Order of two Bloch levels at k = (1/2, 1/2, 0) in a body-centred orthorhombic lattice with space group Ima2

A particle in the infinite continuum has H = −∇² + V, with

V = −0.8 C₁ + 0.4 C₂ + 0.6 C₃
C₁ = cos y cos z
C₂ = sin x sin y
C₃ = sin x sin y sin 2z

The coordinates are the phases bᵢ·r of the conventional cell's reciprocal basis, so ∇² = ∂x² + 1.5∂y² + 0.5∂z², with energies in units of ħ²b₁²/2m. Reciprocal vectors G = (h, j, l) have integer entries with h + j + l even, and |G|² = h² + 1.5j² + 0.5l².

At Bloch vector k = (1/2, 1/2, 0), sector A is odd under (x, y, z) → (−x, −y, z). Sector B is even under (−x, −y, z). Bound their lowest levels, E_A and E_B, and Δ = E_B − E_A.

Bounds are rounded outwards (lower ones down, upper ones up). Percentages and bounds on Δ come from the printed numbers.

Term by term V ≥ −(0.8×1 + 0.4×1 + 0.6×1) = −1.8, and subdividing the cell proves V ≥ v = −1.17.

Sector A has symmetrized waves of kinetic energy 0.625, 1.125, 1.125, …, of which 22 are needed.

function | kinetic energy t | mean square
f₁ = sin(x/2 + y/2) | 0.625 | 1/2
f₂ = sin(x/2 − y/2) sin z | 1.125 | 1/4
f₃ = sin(x/2 − y/2) cos z | 1.125 | 1/4
f₄ = sin(3x/2 − y/2) | 2.625 | 1/2
f₅ = sin(x/2 + y/2) sin 2z | 2.625 | 1/4
f₆ = sin(x/2 + y/2) cos 2z | 2.625 | 1/4
f₇ = sin(3x/2 + y/2) sin z | 3.125 | 1/4
f₈ = sin(3x/2 + y/2) cos z | 3.125 | 1/4
f₉ = sin(x/2 − 3y/2) | 3.625 | 1/2
f₁₀ = sin(x/2 + 3y/2) sin z | 4.125 | 1/4
f₁₁ = sin(x/2 + 3y/2) cos z | 4.125 | 1/4
f₁₂ = sin(3x/2 − y/2) sin 2z | 4.625 | 1/4
f₁₃ = sin(x/2 − y/2) sin 3z | 5.125 | 1/4
f₁₄ = sin(3x/2 + 3y/2) | 5.625 | 1/2
f₁₅ = sin(x/2 − 3y/2) sin 2z | 5.625 | 1/4
f₁₆ = sin(x/2 − 3y/2) cos 2z | 5.625 | 1/4
f₁₇ = sin(3x/2 − 3y/2) sin z | 6.125 | 1/4
f₁₈ = sin(3x/2 − 3y/2) cos z | 6.125 | 1/4
f₁₉ = sin(3x/2 + y/2) sin 3z | 7.125 | 1/4
f₂₀ = sin(3x/2 + 3y/2) sin 2z | 7.625 | 1/4
f₂₁ = sin(x/2 + 3y/2) sin 3z | 8.125 | 1/4
f₂₂ = sin(3x/2 − 3y/2) sin 3z | 10.125 | 1/4

C₁f₁ = (1/2) f₃ + (1/2) f₁₁
C₂f₁ = (1/4) f₁ + (1/4) f₄ − (1/4) f₉ − (1/4) f₁₄
C₃f₁ = (1/4) f₅ + (1/4) f₁₂ − (1/4) f₁₅ − (1/4) f₂₀
Vf₁ = 0.1 f₁ − 0.4 f₃ + 0.1 f₄ + 0.15 f₅ − 0.1 f₉ − 0.4 f₁₁ + 0.15 f₁₂ − 0.1 f₁₄ − 0.15 f₁₅ − 0.15 f₂₀
C₁f₃ = (1/4) f₁ + (1/4) f₆ + (1/4) f₉ + (1/4) f₁₆
C₂f₃ = −(1/4) f₃ − (1/4) f₈ + (1/4) f₁₁ + (1/4) f₁₈
C₃f₃ = −(1/8) f₂ − (1/8) f₇ + (1/8) f₁₀ − (1/8) f₁₃ + (1/8) f₁₇ − (1/8) f₁₉ + (1/8) f₂₁ + (1/8) f₂₂
Vf₃ = −0.2 f₁ − 0.075 f₂ − 0.1 f₃ − 0.2 f₆ − 0.075 f₇ − 0.1 f₈ − 0.2 f₉ + 0.075 f₁₀ + 0.1 f₁₁ − 0.075 f₁₃ − 0.2 f₁₆ + 0.075 f₁₇ + 0.1 f₁₈ − 0.075 f₁₉ + 0.075 f₂₁ + 0.075 f₂₂

So f₁ has energy θ = 0.625 + 0.1 = 0.725, and squared couplings (after normalization) w₃ = 0.4²/2 = 0.08, w₄ = 0.1² = 0.01, w₅ = 0.15²/2 = 0.01125, w₉ = 0.1² = 0.01, w₁₁ = 0.4²/2 = 0.08, w₁₂ = 0.15²/2 = 0.01125, w₁₄ = 0.1² = 0.01, w₁₅ = 0.15²/2 = 0.01125 and w₂₀ = 0.15²/2 = 0.01125. Orthogonal to f₁ and f₃, H ≥ t + v ≥ 1.125 − 1.17 = −0.045. So E = −0.052 is a lower bound if the Schur complement of H − E on f₁ and f₃ is nonnegative. Each other function lowers that by at most the product of its couplings over t + v − E, which leaves 1/2 × [[a, b], [b, c]], with
a = 0.777 − 0.02125/1.507 − 0.01/2.507 − 0.08/3.007 − 0.01125/3.507 − 0.02125/4.507 − 0.01125/6.507 ≥ 0.7226
c = 0.5385 − 0.0028125/0.007 − 0.02/1.507 − 0.0078125/2.007 − 0.04/2.507 − 0.0078125/3.007 − 0.0028125/4.007 − 0.02/4.507 − 0.0078125/5.007 − 0.0028125/6.007 − 0.0028125/7.007 − 0.0028125/9.007 ≥ 0.0931
|b| = |−0.2 − 0.02/2.507 + 0.02/3.007| ≤ 0.2014
As a > 0 and ac ≥ b², E_A ≥ −0.052. From above, f₁ + u f₃ has energy (0.725 − 0.4 u + 0.5125 u²)/(1 + 0.5 u²), and u = 0.85 gives E_A ≤ 0.555.

Sector B starts at t = 0.625, 1.125, 1.125, …, of which 22 are needed.

function | t | mean square
g₁ = cos(x/2 + y/2) | 0.625 | 1/2
g₂ = cos(x/2 − y/2) cos z | 1.125 | 1/4
g₃ = cos(x/2 − y/2) sin z | 1.125 | 1/4
g₄ = cos(3x/2 − y/2) | 2.625 | 1/2
g₅ = cos(x/2 + y/2) cos 2z | 2.625 | 1/4
g₆ = cos(x/2 + y/2) sin 2z | 2.625 | 1/4
g₇ = cos(3x/2 + y/2) cos z | 3.125 | 1/4
g₈ = cos(3x/2 + y/2) sin z | 3.125 | 1/4
g₉ = cos(x/2 − 3y/2) | 3.625 | 1/2
g₁₀ = cos(x/2 + 3y/2) cos z | 4.125 | 1/4
g₁₁ = cos(x/2 + 3y/2) sin z | 4.125 | 1/4
g₁₂ = cos(3x/2 − y/2) sin 2z | 4.625 | 1/4
g₁₃ = cos(x/2 − y/2) sin 3z | 5.125 | 1/4
g₁₄ = cos(3x/2 + 3y/2) | 5.625 | 1/2
g₁₅ = cos(x/2 − 3y/2) cos 2z | 5.625 | 1/4
g₁₆ = cos(x/2 − 3y/2) sin 2z | 5.625 | 1/4
g₁₇ = cos(3x/2 − 3y/2) cos z | 6.125 | 1/4
g₁₈ = cos(3x/2 − 3y/2) sin z | 6.125 | 1/4
g₁₉ = cos(3x/2 + y/2) sin 3z | 7.125 | 1/4
g₂₀ = cos(3x/2 + 3y/2) sin 2z | 7.625 | 1/4
g₂₁ = cos(x/2 + 3y/2) sin 3z | 8.125 | 1/4
g₂₂ = cos(3x/2 − 3y/2) sin 3z | 10.125 | 1/4

C₁g₁ = (1/2) g₂ + (1/2) g₁₀
C₂g₁ = −(1/4) g₁ + (1/4) g₄ + (1/4) g₉ − (1/4) g₁₄
C₃g₁ = −(1/4) g₆ + (1/4) g₁₂ + (1/4) g₁₆ − (1/4) g₂₀
Vg₁ = −0.1 g₁ − 0.4 g₂ + 0.1 g₄ − 0.15 g₆ + 0.1 g₉ − 0.4 g₁₀ + 0.15 g₁₂ − 0.1 g₁₄ + 0.15 g₁₆ − 0.15 g₂₀
C₁g₂ = (1/4) g₁ + (1/4) g₅ + (1/4) g₉ + (1/4) g₁₅
C₂g₂ = (1/4) g₂ − (1/4) g₇ − (1/4) g₁₀ + (1/4) g₁₇
C₃g₂ = (1/8) g₃ − (1/8) g₈ − (1/8) g₁₁ + (1/8) g₁₃ + (1/8) g₁₈ − (1/8) g₁₉ − (1/8) g₂₁ + (1/8) g₂₂
Vg₂ = −0.2 g₁ + 0.1 g₂ + 0.075 g₃ − 0.2 g₅ − 0.1 g₇ − 0.075 g₈ − 0.2 g₉ − 0.1 g₁₀ − 0.075 g₁₁ + 0.075 g₁₃ − 0.2 g₁₅ + 0.1 g₁₇ + 0.075 g₁₈ − 0.075 g₁₉ − 0.075 g₂₁ + 0.075 g₂₂

Here θ = 0.625 − 0.1 = 0.525, and w₂ = 0.4²/2 = 0.08, w₄ = 0.1² = 0.01, w₆ = 0.15²/2 = 0.01125, w₉ = 0.1² = 0.01, w₁₀ = 0.4²/2 = 0.08, w₁₂ = 0.15²/2 = 0.01125, w₁₄ = 0.1² = 0.01, w₁₆ = 0.15²/2 = 0.01125 and w₂₀ = 0.15²/2 = 0.01125. Keeping g₁ and g₂, with E = −0.051 below 1.125 − 1.17:
a = 0.576 − 0.02125/1.506 − 0.01/2.506 − 0.08/3.006 − 0.01125/3.506 − 0.02125/4.506 − 0.01125/6.506 ≥ 0.5216
c = 0.638 − 0.0028125/0.006 − 0.02/1.506 − 0.0078125/2.006 − 0.04/2.506 − 0.0078125/3.006 − 0.0028125/4.006 − 0.02/4.506 − 0.0078125/5.006 − 0.0028125/6.006 − 0.0028125/7.006 − 0.0028125/9.006 ≥ 0.1256
|b| = |−0.2 + 0.02/2.506 − 0.02/3.006| ≤ 0.1987
As a > 0 and ac ≥ b², E_B ≥ −0.051. From above, g₁ + u g₂ has energy (0.525 − 0.4 u + 0.6125 u²)/(1 + 0.5 u²), and u = 0.5 gives E_B ≤ 0.425.

So far −0.606 ≤ Δ ≤ 0.477, which leaves the order open. Now let P project on a sector's n functions of least kinetic energy, listed above or not. Ritz's upper bound ignores the rest. Schur's lower bound keeps the couplings to them, but lowers V to −1.17 among them. Aronszajn's lowers W = V + 1.17 ≥ 0 to WP(PWP)⁻¹PW, and also bounds the second level, which Temple's inequality needs.

sector | n | Ritz (upper) | Schur | Aronszajn | Temple | (upper − best lower)/splitting | time
A | 1 | 0.73 | −0.15 | −0.09 | no bound | 663% | 4 ms
A | 3 | 0.552 | 0.467 | 0.475 | 0.011 | 62% | 4 ms
A | 8 | 0.540 | 0.483 | 0.487 | 0.160 | 43% | 5 ms
A | 18 | 0.5048 | 0.5006 | 0.5007 | 0.4520 | 3.3% | 6 ms
A | 41 | 0.50145 | 0.50134 | 0.50134 | 0.49891 | 0.089% | 10 ms
A | 93 | 0.50135803 | 0.50135704 | 0.50135704 | 0.50131583 | 0.00080% | 29 ms
B | 1 | 0.53 | −0.17 | −0.11 | no bound | 518% | 4 ms
B | 3 | 0.425 | 0.356 | 0.361 | 0.168 | 52% | 5 ms
B | 8 | 0.414 | 0.363 | 0.367 | 0.203 | 38% | 5 ms
B | 18 | 0.3803 | 0.3772 | 0.3773 | 0.3562 | 2.4% | 6 ms
B | 41 | 0.37785 | 0.37774 | 0.37774 | 0.37635 | 0.089% | 11 ms
B | 93 | 0.37775180 | 0.37775118 | 0.37775119 | 0.37773636 | 0.00049% | 28 ms

Hence −0.12360684 ≤ Δ ≤ −0.12360524, and B is lower. Among all the levels at this k (uncertified), E_A is band 2 and E_B is band 1.

First-order perturbation theory gives Δ = −0.2. Second order gives 0.725 − 0.08/0.5 − 0.02125/2 − 0.01/3 − 0.08/3.5 − 0.01125/4 − 0.02125/5 − 0.01125/7 ≈ 0.520 for A, which is provably too high, by about 15% of |Δ|. For B it gives 0.525 − 0.08/0.5 − 0.02125/2 − 0.01/3 − 0.08/3.5 − 0.01125/4 − 0.02125/5 − 0.01125/7 ≈ 0.320, which is provably too low, by about 47% of |Δ|.

Against E_A ≈ 0.5014, at n = 8 the Ritz value, 0.5392, is 0.0378 too high and the Schur bound, 0.4834, is 0.0180 too low. The omitted part of the state has mean kinetic energy 4.2 and mean potential −0.01 (uncertified), where the bound assumes −1.17. Giving every omitted function the least of their kinetic energies, 3.625, makes the Schur bound 0.4640, which multiplies its error by 2.1. Using the floor −1.8 instead makes the Schur bound 0.4637, which multiplies its error by 2.1.